Temple and Schur bounds for Fe₄Cu₂ as a fan of 4 triangles

Sites 1, 3, 5, 6 are Fe³⁺ (s = 5/2); sites 2, 4 are Cu²⁺ (s = 1/2). H = Σ J Sᵢ·Sⱼ over 9 bonds (model values, cm⁻¹):
J = 60 on 2–6, 4–6
J = 45 on 1–6
J = 40 on 3–6, 5–6
J = 20 on 1–2, 2–3, 3–4, 4–5
Bound E(S), the lowest energy of total spin S, and find the ground state's spin.

Bounds are rounded outwards (lower ones down, upper ones up), and the squared elements w and the terms of Schur's sum are rounded up. Errors and differences come from the printed numbers.

With S(…) summing spins, H is H₀ = 20 S(1,3)·S₂ + 20 S₄·S₅ + 40 S(1…5)·S₆ plus V = 5 S₁·S₆ + 20 S₂·S₆ + 20 S₃·S₄ + 20 S₄·S₆. If S(1,3), S(1,2,3), S(4,5) and S(1…5) have spins a, b, c and d, H₀ has Kambe's levels ε = −10 a(a+1) + 10 b(b+1) + 10 c(c+1) − 20 d(d+1) + 20 S(S+1) − 277.5. Piece by piece,
  20 S₄·S(3,6) ≥ −20×(1/2)×(5 + 1) = −60
  5 S₆·S(1,2) ≥ −5×(5/2)×(3 + 1) = −50
  15 S₂·S₆ ≥ −15×(1/2)×(5/2 + 1) = −26.25
Pairs in several pieces get their full J: 15 + 5 = 20 on 2–6. So V ≥ −60 − 50 − 26.25 = −136.25.

By Weyl, a sector's nth level is at least its nth ε − 136.25; ρ is this bound for n = 2. Its first Kambe state has ⟨H⟩ = η ≥ E, where each bond of V adds J × projection factors × the dot product of the groups it joins. V's squared elements w to other states follow from 6j symbols, and only nonzero ones are listed. Temple gives E ≥ η − Σw/(ρ − η) if η < ρ. The Schur complement gives E ≥ L if L < ρ and Σ w/(ε − 136.25 − L) ≤ η − L.

S = 6, 61 multiplets: (a, b, c, d) = (5, 11/2, 3, 17/2) at ε = −875, (5, 9/2, 3, 15/2) at −645, (5, 11/2, 2, 15/2) at −595, (4, 9/2, 3, 15/2) at −545, …
  η = −875 + 5×(5/17)×(−95/4) + 20×(1/17)×(−95/4) + 20×(5/11)×(1/6)×(33/2) + 20×(1/17)×(−95/4) = −63975/68, between −940.809 and −940.808, and ρ = −781.25.
  To (5, 9/2, 3, 15/2) at −645: w = (5 − 2×20)²×675/2992 < 276.4
  To (5, 11/2, 2, 15/2) at −595: w = 20²×225/272 < 330.9
  To (4, 9/2, 3, 15/2) at −545: w = 5²×675/272 < 62.05
  To (5, 11/2, 3, 15/2) at −535: w = (30×5 + 6×20 − 11×20)²×45/50864 < 2.212
  Temple: E ≥ −940.809 − 671.562/159.558 ≥ −945.02.
  Schur: L = −944.31 works, as 276.4/163.06 + 330.9/213.06 + 62.05/263.06 + 2.212/273.06 ≤ 1.696 + 1.554 + 0.236 + 0.009 = 3.495 ≤ 3.501.

S = 5, 81 multiplets: (a, b, c, d) = (5, 9/2, 3, 15/2) at ε = −885, (5, 11/2, 2, 15/2) at −835, (4, 9/2, 3, 15/2) at −785, (5, 11/2, 3, 15/2) at −775, …
  η = −885 + 5×(18/55)×(−85/4) + 20×(−3/55)×(−85/4) + 20×(6/11)×(1/6)×(27/2) + 20×(1/15)×(−85/4) = −59425/66, between −900.379 and −900.378, and ρ = −971.25.
  To (5, 11/2, 2, 15/2) at −835: w = 20²×25/528 < 18.94
  To (4, 9/2, 3, 15/2) at −785: w = (17×5 + 3×20)²×1/1584 < 13.28
  To (5, 11/2, 3, 15/2) at −775: w = (2×5 − 4×20 − 20)²×85/5808 < 118.6
  To (5, 9/2, 2, 13/2) at −645: w = 20²×50/63 < 317.5
  To (5, 9/2, 3, 13/2) at −585: w = (36×5 − 6×20 − 11×20)²×2/2541 < 20.15
  To (4, 7/2, 3, 13/2) at −575: w = 5²×440/189 < 58.21
  To (4, 9/2, 3, 13/2) at −485: w = 5²×8/2079 < 0.09621
  To (5, 11/2, 3, 13/2) at −475: w = (5 − 2×20)²×5/10164 < 0.6027
  Temple fails, as η ≥ ρ.
  Schur: L = −971.54 works, as 18.94/0.29 + 13.28/50.29 + 118.6/60.29 + 317.5/190.29 + 20.15/250.29 + 58.21/260.29 + 0.09621/350.29 + 0.6027/360.29 ≤ 65.311 + 0.265 + 1.968 + 1.669 + 0.081 + 0.224 + 0.001 + 0.002 = 69.521 ≤ 71.161.

S = 4, 93 multiplets: (a, b, c, d) = (5, 9/2, 2, 13/2) at ε = −845, (5, 9/2, 3, 13/2) at −785, (4, 7/2, 3, 13/2) at −775, (4, 9/2, 2, 13/2) at −745, …
  η = −845 + 5×(54/143)×(−75/4) + 20×(−9/143)×(−75/4) + 20×(6/11)×(−1/6)×9 + 20×(−2/39)×(−75/4), between −853.934 and −853.933, and ρ = −921.25.
  To (5, 9/2, 3, 13/2) at −785: w = (78×20 − 55×20)²×75/327184 < 48.51
  To (4, 7/2, 3, 13/2) at −775: w = 20²×55/108 < 203.8
  To (4, 9/2, 2, 13/2) at −745: w = (225×5 − 26×20)²×1/267696 < 1.368
  To (5, 11/2, 2, 13/2) at −735: w = (30×5 − 60×20 + 13×20)²×25/490776 < 31.8
  To (4, 9/2, 3, 13/2) at −685: w = 20²×25/4752 < 2.105
  To (5, 11/2, 3, 13/2) at −675: w = 20²×5/726 < 2.755
  To (5, 9/2, 2, 11/2) at −585: w = (36×5 − 6×20 + 11×20)²×35/61347 < 44.73
  To (4, 7/2, 2, 11/2) at −575: w = 5²×770/351 < 54.85
  To (5, 9/2, 3, 11/2) at −525: w = 20²×10/507 < 7.89
  To (4, 9/2, 2, 11/2) at −485: w = 5²×140/50193 < 0.06974
  To (5, 11/2, 2, 11/2) at −475: w = (5 − 2×20)²×5/20449 < 0.2996
  Temple fails, as η ≥ ρ.
  Schur: L = −922.25 works, as 48.51/1 + 203.8/11 + 1.368/41 + 31.8/51 + 2.105/101 + 2.755/111 + 44.73/201 + 54.85/211 + 7.89/261 + 0.06974/301 + 0.2996/311 ≤ 48.51 + 18.528 + 0.034 + 0.624 + 0.021 + 0.025 + 0.223 + 0.26 + 0.031 + 0.001 + 0.001 = 68.258 ≤ 68.316.

Diagonalization certifies −943.13213 ≤ E(6) ≤ −943.13212. Errors from that upper end, relative to η − E ≈ −940.808 + 943.13212 = 2.32412, with Schur and Ritz keeping the lowest Kambe states exactly:
  Weyl: ≥ −1011.25 (2931%)
  Temple: ≥ −945.02 (81%)
  1 state: ≥ −944.31 (51%), ≤ −940.808 (100%)
  2 states: ≥ −943.61 (21%), ≤ −941.75 (59%)
  3 states: ≥ −943.215 (3.6%), ≤ −942.88 (11%)
  5 states: ≥ −943.1380 (0.25%), ≤ −943.109 (0.99%)
  9 states: ≥ −943.13258 (0.020%), ≤ −943.1297 (0.10%)
Second-order perturbation theory, −940.808 − 276.4/230 − 330.9/280 − 62.05/330 − 2.212/340 ≈ −943.39, is too low by 11% of η − E.

For other spins Weyl gives E(3) ≥ −881.25 from (5, 9/2, 2, 11/2), E(2) ≥ −781.25 from (5, 9/2, 2, 9/2), E(7) ≥ −731.25 from (5, 11/2, 3, 17/2), and no less for the rest. That leaves S = 5 and 6 open. With every sector diagonalized, E(6) ≤ −943.13212 and any other spin has E ≥ −912.049, so 6 is lowest, by at least 31.08312 cm⁻¹.